Gap of a frustration-free condensate with 4 modes

N bosons with annihilators a, b, c, d have the Hamiltonian H/N, where H = B₁†B₁ + B₂†B₂ + B₃†B₃ + B₄†B₄ + B₅†B₅ + B₆†B₆ and
B₁ = a² − c²
B₂ = a² − d²
B₃ = ab − d²
B₄ = bc − d²
B₅ = bd − c²
B₆ = bd − cd
Bound the least nonzero level Δ as N → ∞.

All bounds are rounded outwards (lower ones down, upper ones up). The percentage width comes from the printed bounds.

H is a sum of positive terms hᵢⱼ, one for each pair of particles. On monomials in the creation operators it acts by differentiation, and is an integer matrix. Two particles: H = [[4,0,0,0,−2,0,−2], [0,1,0,0,0,0,−2], [0,0,1,0,0,0,−2], [0,0,0,2,−2,−1,0], [−2,0,0,−1,4,0,0], [0,0,0,−1,0,1,0], [−2,−1,−1,0,0,0,6]] on a²,ab,bc,bd,c²,cd,d²; and H = 0 on any other pair. So a pair term has norm at most 7.97.

Upper bounds. A condensate φ on which every B vanishes has zero energy. Move one boson to an eigenvector of the weighted sum of ∇B∇Bᵀ/|φ|². That state is an eigenstate of H/N up to an error of order 1/√N, so each nonzero eigenvalue x is at least Δ. For example, by amplitudes a:b:c:d,
0:1:0:0 has [[1,0,0,0], [0,0,0,0], [0,0,1,0], [0,0,0,2]], x(x − 1)²(x − 2) = 0, so Δ ≤ 1.
1:1:1:1 has [[9,1,−4,−6], [1,4,−2,−3], [−4,−2,10,−4], [−6,−3,−4,13]]/4, x(16x³ − 144x² + 383x − 266) = 0, so Δ ≤ 1.082.

Lower bounds. H² sums products of pair terms that coincide (≥ 0), share one particle (T) or are disjoint (R ≥ 0). If T + tR ≥ κH for n particles and some fixed t, averaging over the n-subsets of N particles gives T + tR(n − 3)/(N − 3) ≥ κH(N − 2)/(n − 2). For large N the left side is at most H², so Δ ≥ κ/(n − 2).

Lower bounds on Δ as n grows. Knabe's version uses only the n-particle gap ε and the pair term's norm, and the other columns are κ/(n − 2):
n | largest matrix | gap ε of H ≥ | Knabe (ε − 7.97)/(n − 2) | t = 0 | t = 1 | t = 100 | seconds
3 | 19 | 0.3945 | none | fails (≈ −2.1) | fails (≈ −2.1) | fails (≈ −2.1) | 0.02
4 | 34 | 1.536 | none | fails (≈ −1.1) | fails (≈ −0.80) | 0.167 | 0.03
5 | 55 | 2.564 | none | fails (≈ −0.68) | fails (≈ −0.33) | 0.657 | 0.03
7 | 119 | 4.481 | none | fails (≈ −0.27) | 0.114 | 0.924 | 0.06
10 | 285 | 7.578 | none | 0.00704 | 0.416 | 0.986 | 0.4

So 0.986 ≤ Δ ≤ 1, a width of 1.4% of the upper bound. A worst state (uncertified) at n = 10, t = 100 has mean composition 6:89:5:<1%, against 0:100:0:0% for the best condensate above.